A moment bootstrap for the t–J model on the trimerized chain at n = 2/3

Spin-½ electrons move on an infinite one-dimensional lattice with sites A, B and C in each cell, and the operators c are projected so that no site is doubly occupied. Each cell's bonds, with the far end's cell offset in brackets, are of two types:
  α (in trimers): A–B, B–C, with t = 1, J = 0.3
  β (between trimers): C–A(1), with t = 0.5, J = 0.07
Each site has two bonds.

  H = Σ_bonds [−t T_ij + J(S_i·S_j − (1/4) n_i n_j)],

with T_ij = Σ_σ (c†_iσ c_jσ + h.c.), n_i = n_i↑ + n_i↓ and S_i the spin at i. There are n = 2/3 electrons per site, or 2 per cell, and e is the ground-state energy per site. Which families of operators raise the lower bound on e most?

Bounds on e are rounded outwards (lower ones down, upper ones up). Gaps and percentages come from the rounded bounds.

For any operators O_a, the matrix ⟨O_a† O_b⟩ is positive semidefinite. The expectation values (moments) of a ground state averaged over the symmetries of H obey this. So the least energy of all symmetric moments that do, and that have the given density, is a lower bound, which a sum of squares certifies. Sites are named by position, so B1 is site B of cell 1. The equations of motion
  [c↑(A1), H] = −0.5 c↑(C0) − c↑(B1) − 0.0175 n(C0) c↑(A1) + 0.035(S(C0)·σ c(A1))↑ + 0.25 n(A1) c↑(C0) − 0.5(S(A1)·σ c(C0))↑ − 0.075 n(B1) c↑(A1) + 0.15(S(B1)·σ c(A1))↑ + 0.5 n(A1) c↑(B1) − (S(A1)·σ c(B1))↑,
  [c↑(B0), H] = −[c↑(A0) + c↑(C0)] − 0.075 [n(A0) + n(C0)] c↑(B0) + 0.15([S(A0) + S(C0)]·σ c(B0))↑ + 0.5 n(B0) [c↑(A0) + c↑(C0)] − (S(B0)·σ [c(A0) + c(C0)])↑
suggest which O to try, with σ the Pauli matrices.

Positive density matrices on single bonds, kept throughout, give e ≥ −0.63186. At that optimum the amplitudes g = ⟨c†_i↑ c_j↑⟩ around site A have Σg² = 0.171² + 0.156² ≈ 0.054, within Pauli's limit ⟨n↑⟩(1 − ⟨n↑⟩) = 0.344 × 0.656 ≈ 0.226. Operators are taken from windows: those of radius 0 to 7, counted in bonds, around the sites C0 A1 hold 2, 4, 6, 8, 10, 12, 14 and 16 sites. Taking as O every c_i and c†_i in the largest window gains nothing at this precision. That optimum has Σg² = 0.171² + 0.156² ≈ 0.054. The site is empty, spin up or spin down with probabilities 0.312, 0.344 and 0.344, and Cauchy–Schwarz limits Σg² to 0.312 × 0.344 ≈ 0.107.

Upper bounds come from trial states. Uncorrelated sites, filled at random, have energy −67/2700. A Fermi sea with one fixed spin direction on each site (a net spin of 0.33 per site) gives e ≤ −0.49010. Matrix-product states of bond dimension 16 and 40 give e ≤ −0.54838 and −0.54839. A gap is the distance from a lower bound to −0.54839, relative to the energy −67/2700 + 0.54839 ≈ 0.52358 gained over the uncorrelated sites.

Each round now tries every remaining family and keeps the best. One-site operators fill the window of radius 7, and the others that of radius 6, which has 13 bonds. Here a pair i, j is a bond; a triple i, j, k is any three connected sites; l is two bonds from i; ñ_i = n_i − 2/3. Adjoints and all spin components are included. The 5-site ρ is the density matrix of the sites A0 B0 C0 A1 B1. A ground state also has ⟨[H, O]⟩ = 0, which is tried for number-conserving O of low degree whose equation needs no new moments. Trials above a size limit were skipped. Each entry is the rise of the rounded lower bound, in percent of the distance 0.08347 from −0.63186 to the upper bound, and 0 stands for anything under 0.05.
family | new moments at first | round 1 | round 2 | round 3 | round 4 | round 5
{n_i, S_i, c†_i c_j} | 208 | 75.1 | 5.8 | kept | kept | kept
c_i c_j | 44 | 0 | 0.2 | 0 | 0 | 0
ñ_i c_j | 145 | 0 | 1.0 | 0 | 0.7 | not tried
S_i c_j | 217 | 77.4 | 3.7 | 1.2 | kept | kept
S_i S_j | 64 | 0 | 0 | 0.6 | 0.2 | 0.2
c†_i c_j c_k | 842 | 0 | 3.8 | 0.9 | not tried | not tried
c_i c_l | 44 | 0 | 0 | 0 | 0 | 0
ñ_i c_l | 137 | 0 | 0 | 0 | 0.3 | 0.4
S_i c_l | 204 | 0 | 1.7 | 0.3 | 0.9 | kept
5-site ρ | 544 | 88.0 | kept | kept | kept | kept
⟨[H, O]⟩ = 0 | 0 | no equations | 0 | 0.1 | 0.2 | 0.1
Once 5-site ρ is in, the gain from c†_i c_j c_k grows from 0% to 3.8%. Once 5-site ρ is in, the gain from S_i c_l grows from 0% to 1.7%. Most of what S_i c_j offered in round 1 is also supplied by 5-site ρ. Most of what {n_i, S_i, c†_i c_j} offered in round 1 is also supplied by 5-site ρ.

In the ladder each row adds to those above it. The last columns are some uncertified means at one optimum. Sums and limits use their unrounded values.
added | moments | largest matrix | seconds for this solve alone | lower bound | gap | T_ij on α | S_i·S_j on α | T_ij on β | S_i·S_j on β | n_i n_j on β | Σg² | its Cauchy–Schwarz limit
bonds only | 8 | 2 | <0.1 | −0.63186 | 16% | 0.685 | −0.234 | 0.625 | −0.281 | 0.375 | 0.054 | 0.107
c_i | 34 | 16 | <0.1 | −0.63186 | 16% | 0.685 | −0.234 | 0.625 | −0.281 | 0.375 | 0.054 | 0.107
5-site ρ | 578 | 30 | 0.6 | −0.55839 | 1.9% | 0.654 | −0.205 | 0.361 | −0.116 | 0.459 | 0.035 | 0.105
{n_i, S_i, c†_i c_j} | 744 | 43 | 1 | −0.55355 | 0.99% | 0.664 | −0.209 | 0.294 | −0.079 | 0.482 | 0.033 | 0.103
S_i c_j | 918 | 43 | 1 | −0.55252 | 0.79% | 0.664 | −0.203 | 0.293 | −0.091 | 0.478 | 0.033 | 0.103
S_i c_l | 1288 | 66 | 3 | −0.55179 | 0.65% | 0.665 | −0.201 | 0.290 | −0.083 | 0.480 | 0.033 | 0.103
ñ_i c_l | 1597 | 90 | 5 | −0.55146 | 0.59% | 0.665 | −0.201 | 0.289 | −0.078 | 0.480 | 0.033 | 0.103

From the bound −0.55146 after round 5, leaving out 5-site ρ costs 0.00365; c_i costs 0.00180; {n_i, S_i, c†_i c_j} costs 0.00159; S_i c_j costs 0.00159; S_i c_l costs 0.00077; ñ_i c_l costs 0.00033.

The gap 0.00307 of the best bound splits among the terms of H by the difference of their uncertified means:
term | coefficient per site | mean in the bound | in the best trial state | part of the gap
T_ij on α bonds | −2/3 | 0.6649 | 0.6683 | −0.0023
S_i·S_j on α bonds | 0.2 | −0.2010 | −0.2094 | −0.0017
n_i n_j on α bonds | −0.05 | 0.3040 | 0.3010 | 0.0002
T_ij on β bonds | −1/6 | 0.2891 | 0.2536 | 0.0059
S_i·S_j on β bonds | 7/300 | −0.0778 | −0.0358 | 0.0010
n_i n_j on β bonds | −7/1200 | 0.4798 | 0.4881 | −0.00005

Result: −0.55146 ≤ e ≤ −0.54839, a gap of 0.59%. The best mean-field energy found, −0.49010, is too high by 0.05829 to 0.06136.